Building the Kantorovich potential of three electrons on 7 sites of a triangular lattice

A finite lattice model has three electrons, at most one per site. Along two unit vectors at 60°, the sites are A (1,0), B (2,0), C (0,1), D (0,2), E (1,2), F (0,3), G (1,3):

   A B
  C
   D E
    F G

The Coulomb pair energy 120/r is rounded to w = 120, 69, 60, 45, 40 at squared distances r² = 1, 3, 4, 7, 9. The mean occupations are ρ = A 0.2, B 0.2, C 0.6, D 0.8, E 0.6, F 0.4, G 0.2. A plan is a mixture of configurations (lists of occupied sites) with these means, and V is the least mean repulsion of any plan. No quantum state with these occupations has less.

The pair energies are
    B   C   D   E   F   G
A 120 120  69  60  45  40
B      69  60  69  45  45
C         120  69  60  45
D             120 120  69
E                 120 120
F                     120

Given any potential u on the sites, call a configuration's repulsion minus its sum of u its net energy. If c is the lowest of the 35 net energies, averaging gives V ≥ c + Σ u_i ρ_i. Start from the potential of ρ less the one unit of charge nearest the site (its own first), rounded: u = A 117, B 116, C 160, D 208, E 187, F 174, G 123. The lowest is BCF, with c = 174 − 116 − 160 − 174 = −276, so V ≥ −276 + 515.4 = 239.4.

If every lowest configuration has at most k electrons in a set S, but ρ(S) > k, raising u on S by δ gains δ(ρ(S) − k), until a fuller configuration ties. Each step scans many sets for an S with a large gain. It lists the configurations that are lowest, then one that ties with them soonest and its present net energy.
1. S = CD has ρ = 1.4 but gets 1 from BCF. CDG has 2 there, at 234 − 160 − 208 − 123 = −257, so δ = 19. Now u = (117, 116, 179, 227, 187, 174, 123), c = −295, V ≥ 247.
2. S = DE has ρ = 1.4 but gets at most 1 from BCF, CDG. CDE has 2 there, at 309 − 179 − 227 − 187 = −284, so δ = 11. Now u = (117, 116, 179, 238, 198, 174, 123), c = −306, V ≥ 251.4.
3. S = F has ρ = 0.4 but gets none from CDE, CDG. BDF has 1 there, at 225 − 116 − 238 − 174 = −303, so δ = 3. Now u = (117, 116, 179, 238, 198, 177, 123), c = −306, V ≥ 252.6.
4. S = A has ρ = 0.2 but gets none from BDF, CDE, CDG. ADE has 1 there, at 249 − 117 − 238 − 198 = −304, so δ = 2. Now u = (119, 116, 179, 238, 198, 177, 123), c = −306, V ≥ 253.
5. S = ACF has ρ = 1.2 but gets 1 from ADE, BDF, CDE, CDG. CEF has 2 there, at 249 − 179 − 198 − 177 = −305, so δ = 1. Now u = (120, 116, 180, 238, 198, 178, 123), c = −307, V ≥ 253.2.

The lowest configurations can now be mixed into ρ, and such a plan attains the bound:
probability | configuration | repulsion | sum of u
0.2 | ADE | 69 + 60 + 120 = 249 | 556
0.2 | BDF | 60 + 45 + 120 = 225 | 532
0.2 | CDE | 120 + 69 + 120 = 309 | 616
0.2 | CDG | 120 + 45 + 69 = 234 | 541
0.2 | CEF | 69 + 60 + 120 = 249 | 556
Hence V = 0.2·249 + 0.2·225 + 0.2·309 + 0.2·234 + 0.2·249 = 253.2, which is 83.08 below the mean field, Σ_{i<j} w_ij ρ_i ρ_j = 336.28. Relative to that 83.08, the gap was 17% initially, 7.5% after step 1, 0.72% after step 3 and 0.24% after step 4.

Other starting points would have given:
trial potential | u, rounded | lowest | V ≥ | gap
zero | 0, 0, 0, 0, 0, 0, 0 | BCG | 159 | 113%
the Hartree potential Σ_{j≠i} w_ij ρ_j | 213, 182, 208, 232, 235, 246, 219 | ADG | 186.6 | 80%
the Fermi–Amaldi potential, 2/3 of Σ_{j≠i} w_ij ρ_j | 142, 121, 139, 154, 157, 164, 146 | ADG | 184.2 | 83%